Local energies for hard-core bosons on a graph of five sites and eight bonds

The bonds ⟨ij⟩ are 1–2, 1–3, 2–3, 2–4, 2–5, 3–4, 3–5, 4–5. N bosons, at most one to a site, have H = Σ [V nᵢnⱼ − t(bᵢ†bⱼ + bⱼ†bᵢ)]. Enclose the lowest eigenvalue E₀ for
  (a) N = 3; t = 1; V = 3 on 4–5, −4 on 1–2, 1–3, 2–3 and 2 elsewhere
  (b) N = 3; t = 1; V = −2
  (c) N = 3; t = 3 on 4–5, 1 on 1–2, 1–3, 2–3 and 2 elsewhere; V = −2 on 2–3, 1 on 1–2, 1–3, 4–5 and −1 elsewhere

Bounds are rounded outwards (lower ones down, upper ones up). Percentages come from the rounded numbers as printed.

(a) No off-diagonal element is positive, so by Perron–Frobenius some ground state is nonnegative and has every symmetry. Up to the site permutations (2 3) and (4 5), the amplitudes (with their weights) are ψ₁ on 11100 (1), ψ₂ on 11010 (4), ψ₃ on 10011 (1), ψ₄ on 01110 (2), ψ₅ on 01011 (2). The weight w counts the configurations that share an amplitude. H is symmetric for the squared norm Σ wψ², and ⟨H⟩ = Σ wψ(Hψ)/Σ wψ². On the amplitudes, H acts as
  (Hψ)₁ = −12ψ₁ − 4ψ₂
  (Hψ)₂ = −ψ₁ − 4ψ₂ − ψ₃ − ψ₄
  (Hψ)₃ = −4ψ₂ + 3ψ₃ − 2ψ₅
  (Hψ)₄ = −2ψ₂ − ψ₄ − 2ψ₅
  (Hψ)₅ = −ψ₃ − 2ψ₄ + 6ψ₅
The row sums are −16, −7, −3, −5, 3, so E₀ ≥ −16 (Gershgorin).

For any positive ψ, the lowest level is a weighted average of the entry-by-entry ratios Hψ/ψ, as the overlap of ψ with that nonnegative ground state shows. So the least ratio is a lower bound (Barta), while ⟨H⟩ is an upper bound. ψ = (6, 1, 1, 1, 1) gives Hψ = (−76, −12, −3, −5, 3), with ratios of about −12.67, −12, −3, −5, 3. The least gives E₀ ≥ −38/3 ≥ −12.6667, and ⟨H⟩ = (−456 − 48 − 3 − 10 + 6)/(36 + 4 + 1 + 2 + 2) = −511/45 ≤ −11.3555.

ψ = (15, 2, 1, 1, 1) gives Hψ = (−188, −25, −7, −7, 3), with ratios of about −12.53, −12.5, −7, −7, 3. The least gives E₀ ≥ −188/15 ≥ −12.5334, and ⟨H⟩ = (−2820 − 200 − 7 − 14 + 6)/(225 + 16 + 1 + 2 + 2) = −3035/246 ≤ −12.3373.

ψ = (80, 10, 3, 2, 1) gives Hψ = (−1000, −125, −33, −24, −1), with ratios −12.5, −12.5, −11, −12, −1. The least gives E₀ ≥ −25/2 = −12.5, and ⟨H⟩ = (−80000 − 5000 − 99 − 96 − 2)/(6400 + 400 + 9 + 8 + 2) ≤ −12.4940.

Hence −12.5 ≤ E₀ ≤ −12.4940, a gap of 1.2% of the trial energy's depth below the best unsymmetrized configuration (at −12). Numerically (uncertified) E₀ ≈ −12.49663, so the lower bound has 56% of the slack.

(b) Now
  (Hψ)₁ = −6ψ₁ − 4ψ₂
  (Hψ)₂ = −ψ₁ − 6ψ₂ − ψ₃ − ψ₄
  (Hψ)₃ = −4ψ₂ − 2ψ₃ − 2ψ₅
  (Hψ)₄ = −2ψ₂ − 7ψ₄ − 2ψ₅
  (Hψ)₅ = −ψ₃ − 2ψ₄ − 7ψ₅
The row sums are −10, −9, −8, −11, −10, so E₀ ≥ −11.

ψ = (1, 1, 1, 2, 2) gives Hψ = (−10, −10, −10, −20, −19), with ratios −10, −10, −10, −10, −9.5. The least gives E₀ ≥ −10, and ⟨H⟩ = (−10 − 40 − 10 − 80 − 76)/(1 + 4 + 1 + 8 + 8) = −108/11 ≤ −9.8181.

ψ = (11, 10, 10, 18, 16) gives Hψ = (−106, −99, −92, −178, −158), with ratios of about −9.64, −9.9, −9.2, −9.89, −9.875. The least gives E₀ ≥ −99/10 = −9.9, and ⟨H⟩ = (−1166 − 3960 − 920 − 6408 − 5056)/(121 + 400 + 100 + 648 + 512) ≤ −9.8315.

ψ = (43, 41, 38, 76, 67) gives Hψ = (−422, −403, −374, −748, −659), with ratios of about −9.81, −9.83, −9.84, −9.84, −9.84. The least gives E₀ ≥ −187/19 ≥ −9.8422, and ⟨H⟩ = (−18146 − 66092 − 14212 − 113696 − 88306)/(1849 + 6724 + 1444 + 11552 + 8978) ≤ −9.8357.

Hence −9.8422 ≤ E₀ ≤ −9.8357, a gap of 0.17% of the trial energy's depth below the best unsymmetrized configuration (at −6). Numerically E₀ ≈ −9.83575, so the lower bound has over 99% of the slack.

(c) Now
  (Hψ)₁ = −8ψ₂
  (Hψ)₂ = −2ψ₁ − 4ψ₂ − 2ψ₃ − ψ₄
  (Hψ)₃ = −8ψ₂ + ψ₃ − 2ψ₅
  (Hψ)₄ = −2ψ₂ − 7ψ₄ − 4ψ₅
  (Hψ)₅ = −ψ₃ − 4ψ₄ − 2ψ₅
The row sums are −8, −9, −9, −13, −7, so E₀ ≥ −13.

ψ = (2, 2, 2, 5, 3) gives Hψ = (−16, −21, −20, −51, −28), with ratios of about −8, −10.5, −10, −10.2, −9.33. The least gives E₀ ≥ −21/2 = −10.5, and ⟨H⟩ = (−32 − 168 − 40 − 510 − 168)/(4 + 16 + 4 + 50 + 18) = −459/46 ≤ −9.9782.

ψ = (8, 9, 9, 20, 11) gives Hψ = (−72, −90, −85, −202, −111), with ratios of about −9, −10, −9.44, −10.1, −10.09. The least gives E₀ ≥ −101/10 = −10.1, and ⟨H⟩ = (−576 − 3240 − 765 − 8080 − 2442)/(64 + 324 + 81 + 800 + 242) ≤ −9.9953.

ψ = (28, 34, 33, 82, 45) gives Hψ = (−272, −340, −329, −822, −451), with ratios of about −9.71, −10, −9.97, −10.02, −10.02. The least gives E₀ ≥ −411/41 ≥ −10.0244, and ⟨H⟩ = (−7616 − 46240 − 10857 − 134808 − 40590)/(784 + 4624 + 1089 + 13448 + 4050) ≤ −10.0067.

Hence −10.0244 ≤ E₀ ≤ −10.0067, a gap of 0.29% of the trial energy's depth below the best unsymmetrized configuration (at −4). Numerically E₀ ≈ −10.0072, so the lower bound has 97% of the slack.